Testing nine moments of four fermion modes

The c are fermion operators, and n = c†c. Does any state have these means?
  (a) ⟨n₁⟩ = 0.2, ⟨n₂⟩ = 0.8, ⟨n₃⟩ = 0.2, ⟨n₂n₃⟩ = 0.16, ⟨n₃n₄⟩ = 0, ⟨c†₂c₃⟩ = 0, ⟨c†₃c₄⟩ = −0.4, ⟨n₁c†₂c₃⟩ = 0, ⟨n₁c†₃c₄⟩ = −0.08
  (b) ⟨n₁⟩ = 0.2, ⟨n₂⟩ = 1, ⟨n₃⟩ = 1, ⟨n₂n₃⟩ = 0.74, ⟨n₃n₄⟩ = 0.06, ⟨c†₂c₃⟩ = 0, ⟨c†₃c₄⟩ = −0.2, ⟨n₁c†₂c₃⟩ = 0.2, ⟨n₁c†₃c₄⟩ = 0.2
  (c) ⟨n₁⟩ = 0.5, ⟨n₂⟩ = 0.2, ⟨n₃⟩ = 0.6, ⟨n₂n₃⟩ = 0.1, ⟨n₃n₄⟩ = 0.4, ⟨c†₂c₃⟩ = 0.3, ⟨c†₃c₄⟩ = 0, ⟨n₁c†₂c₃⟩ = 0.2, ⟨n₁c†₃c₄⟩ = −0.2
  (d) ⟨n₁⟩ = 0.45, ⟨n₂⟩ = 0.7, ⟨n₃⟩ = 0.3, ⟨n₂n₃⟩ = 0.05, ⟨n₃n₄⟩ = 0.05, ⟨c†₂c₃⟩ = −0.05, ⟨c†₃c₄⟩ = −0.05, ⟨n₁c†₂c₃⟩ = −0.2, ⟨n₁c†₃c₄⟩ = 0.1

(a) For A = x₁ + x₂·n₁ + x₃·c†₃c₂ + x₄·c†₄c₃ with real x, every state has ⟨A†A⟩ = xᵀMx ≥ 0 (the G condition). Here Mᵢⱼ is the real part of ⟨Oᵢ†Oⱼ⟩, for the operators O in A. The given means are real, so the adjoint of each operator has the same mean:
  M₁₁ = 1; M₁₂ = ⟨n₁⟩; M₁₃ = ⟨c†₂c₃⟩; M₁₄ = ⟨c†₃c₄⟩
  M₂₂ = ⟨n₁⟩; M₂₃ = ⟨n₁c†₂c₃⟩; M₂₄ = ⟨n₁c†₃c₄⟩
  M₃₃ = ⟨n₂⟩ − ⟨n₂n₃⟩; M₃₄ = 0
  M₄₄ = ⟨n₃⟩ − ⟨n₃n₄⟩
With the given numbers, M = [[1, 0.2, 0, −0.4], [0.2, 0.2, 0, −0.08], [0, 0, 0.64, 0], [−0.4, −0.08, 0, 0.2]]. No principal 2 × 2 minor is negative. Completing squares,
  25xᵀMx = 16x₃² + (5x₁ + x₂ − 2x₄)² + 4x₂² + x₄².

No square has a negative coefficient, which proves nothing by itself. But the means are those of −|1010⟩ + 2|1001⟩ − 2|0110⟩ + 4|0101⟩ (created in the order of the modes), of squared norm 25.

(b) With the given numbers, M = [[1, 0.2, 0, −0.2], [0.2, 0.2, 0.2, 0.2], [0, 0.2, 0.26, 0], [−0.2, 0.2, 0, 0.94]]. Completing squares,
  50xᵀMx = (1/13)(10x₂ + 13x₃)² + (10/39)(13x₁ + 3x₂ + 13x₄)² + (20/3)(x₁ − 8x₄)² − 423x₄².

The squared forms are independent, so a negative coefficient makes xᵀMx negative for some x, and no state has these means. For example, A = 1 − 3n₁ + 2c†₃c₂ + c†₄c₃ demands 1 + 3⟨n₁⟩ + 4⟨n₂⟩ + ⟨n₃⟩ + 4⟨c†₂c₃⟩ + 2⟨c†₃c₄⟩ − 4⟨n₂n₃⟩ − ⟨n₃n₄⟩ − 12⟨n₁c†₂c₃⟩ − 6⟨n₁c†₃c₄⟩ ≥ 0, but 1 + 3·0.2 + 4 + 1 + 2·(−0.2) − 4·0.74 − 0.06 − 12·0.2 − 6·0.2 = −0.42.

(c) With the given numbers, M = [[1, 0.5, 0.3, 0], [0.5, 0.5, 0.2, −0.2], [0.3, 0.2, 0.1, 0], [0, −0.2, 0, 0.2]]. Completing squares,
  10xᵀMx = 2(−x₂ + x₄)² + (3x₁ + 2x₂ + x₃)² + (x₁ − x₂)² − 2x₂².

No state has these means: A = n₁ − 2c†₃c₂ + c†₄c₃ demands ⟨n₁⟩ + 4⟨n₂⟩ + ⟨n₃⟩ − 4⟨n₂n₃⟩ − ⟨n₃n₄⟩ − 4⟨n₁c†₂c₃⟩ + 2⟨n₁c†₃c₄⟩ ≥ 0, but 0.5 + 4·0.2 + 0.6 − 4·0.1 − 0.4 − 4·0.2 + 2·(−0.2) = −0.1.

(d) With the given numbers, M = [[1, 0.45, −0.05, −0.05], [0.45, 0.45, −0.2, 0.1], [−0.05, −0.2, 0.65, 0], [−0.05, 0.1, 0, 0.25]]. Completing squares,
  20xᵀMx = (1/5)(−x₁ + 2x₂ + 5x₄)² + (1/13)(−x₁ − 4x₂ + 13x₃)² + (3/9815)(197x₁ + 151x₂)² + (1187/151)x₁².

The means pass, and are those of 2|1100⟩ − 2|1010⟩ − |1001⟩ − |0110⟩ + 3|0101⟩ + |0011⟩, of squared norm 20.